The best order of 6 unequal line charges in a linear harmonic trap

6 classical particles move on the x axis: 3 of kind A (charge q = 2, trap energy 0.5x²), 2 of kind B (charge q = 6, trap energy 0.5x²) and 1 of kind C (charge q = 9, trap energy 0.5x²). A pair at distance r adds −qq′ ln r. Find the order in the ground state, and enclose its energy E₀.

Bounds, including the cost of other orders, are rounded outwards (lower ones down, upper ones up), and the closest rival's energy down and its slack up. Percentages come from the printed bounds.

Clusters first. Write each trap energy as kx²/2. The k total 6, so Lagrange's identity bounds the trap energy below by Σ_pairs kk′r²/12, and each pair can be minimized alone.
pair | number | energy | best r | minimum
AA | 3 | (1/12)r² − 4 ln r | 4.899 | −4.3561
AB | 6 | (1/12)r² − 12 ln r | 8.485 | −19.6600
AC | 3 | (1/12)r² − 18 ln r | 10.392 | −33.1392
BB | 1 | (1/12)r² − 36 ln r | 14.697 | −78.7550
BC | 2 | (1/12)r² − 54 ln r | 18 | −129.0801
So E₀ ≥ −567.37. The sum of a triple's three such pair energies has the minimum (certified as below) AAA −11.682 (×1), AAB −42.290 (×6), AAC −69.248 (×3), BAB −117.784 (×3), BAC −181.836 (×6), BBC −324.439 (×1). Each pair lies in 4 triples, and dividing the total by 4 gives E₀ ≥ −560.50. The 15 clusters of 4, divided by 6, give −551.50. The 6 clusters of 5, divided by 4, give −541.09.

In a fixed order each pair energy is convex in x′ − x, so it lies above its tangent at trial positions, a constant force qq′/r. The particles then decouple. With G the net force on one from the others, minimizing kx²/2 − Gx gives E ≥ E_trial − Σ (kx − G)²/(2k) for that whole order. Take BBAAAC at −11, −4.5, −0.5, 1.3, 3.3, 11.4. For each later particle, a row gives the distance, the pair energy and the force on that particle.
B₁ | 6.5, −67.3849, 5.538 | 10.5, −28.2165, 1.143 | 12.3, −30.1152, 0.976 | 14.3, −31.9231, 0.839 | 22.4, −167.8893, 2.411
B₂ | 4, −16.6355, 3 | 5.8, −21.0943, 2.069 | 7.8, −24.6495, 1.538 | 15.9, −149.3812, 3.396
A₃ | 1.8, −2.3511, 2.222 | 3.8, −5.34, 1.053 | 11.9, −44.5777, 1.513
A₄ | 2, −2.7726, 2 | 10.1, −41.6256, 1.782
A₅ | 8.1, −37.6536, 2.222
particle | G | kx | slack
B₁ | −10.907 | −11 | 0.00432
B₂ | −4.465 | −4.5 | 0.000613
A₃ | −0.645 | −0.5 | 0.0105
A₄ | 1.485 | 1.3 | 0.0171
A₅ | 3.208 | 3.3 | 0.00423
C₆ | 11.324 | 11.4 | 0.00289
The rows' pair energies sum to −325.529 − 211.7605 − 52.2688 − 44.3982 − 37.6536, and the trap adds 142.0200. The minimum for BBAAAC is therefore in [−529.630, −529.590].

trial for BBAAAC | lower | upper | gap/(Σ_pairs qq′)
equal spacing 4.5 from −11.25, matched to the equilibrium | −570 | −503 | 24%
equilibrium rounded to 0.1 | −529.630 | −529.590 | 0.014%
equilibrium rounded to 0.01 | −529.60048 | −529.60013 | 0.00012%
equilibrium rounded to 0.001 | −529.60024551 | −529.60024502 | 1.7×10⁻⁷%
Here Σ_pairs qq′ = 282. Measured from the final upper bound, the cluster bounds leave 13%, 11%, 7.8% and 4.1%.

The closest rival, BAAABC, taken at −9.9, −3.9, −2, −0.2, 3.6, 12.4, has the unbalanced forces 0.056, 0.009, 0.009, 0.154, −0.169, −0.059, so it can't go below its energy less its slack, −525.242 − 0.030 = −525.272. Certifying all 30 orders (up to reflection) at their equilibria, in interval arithmetic, took 0.09 s. The table has the lowest 14 and the highest two.
rank | order | spacings | E, at least
1 | BBAAAC | 6.47, 3.96, 1.86, 1.94, 8.09 | −529.60024523
2 | BAAABC | 5.98, 1.90, 1.82, 3.72, 8.81 | −525.26
3 | BABAAC | 5.93, 2.82, 3.24, 1.96, 8.12 | −520.62
4 | BAABAC | 5.98, 1.90, 3.05, 3.00, 8.11 | −519.24
5 | BAAACB | 6.04, 1.91, 1.85, 4.87, 7.18 | −501.81
6 | ABAABC | 2.24, 4.15, 1.90, 3.80, 8.80 | −498.78
7 | ABBAAC | 2.12, 5.21, 3.23, 1.95, 8.17 | −492.62
8 | ABABAC | 2.19, 4.18, 3.18, 2.96, 8.15 | −492.02
9 | BAACAB | 6.07, 1.93, 3.90, 3.49, 6.06 | −488.30
10 | AABABC | 1.79, 2.33, 3.55, 3.91, 8.77 | −484.65
11 | ACAABB | 2.62, 5.43, 1.96, 4.08, 6.43 | −482.55
12 | AAABBC | 1.86, 1.65, 2.59, 5.38, 8.70 | −477.63
13 | AABBAC | 1.76, 2.26, 5.00, 2.93, 8.17 | −477.03
14 | ABAACB | 2.22, 4.20, 1.94, 4.97, 7.13 | −474.70
29 | AACBBA | 1.73, 2.72, 6.30, 5.12, 2.02 | −417.08
30 | AABCBA | 1.72, 2.18, 5.99, 5.95, 1.99 | −413.04
The first equilibrium's energy is at most −529.60024522. So −529.60024523 ≤ E₀ ≤ −529.60024522, and the ground state is BBAAAC. Any inequivalent order costs at least 4.3 more, about 1.5% of Σ_pairs qq′.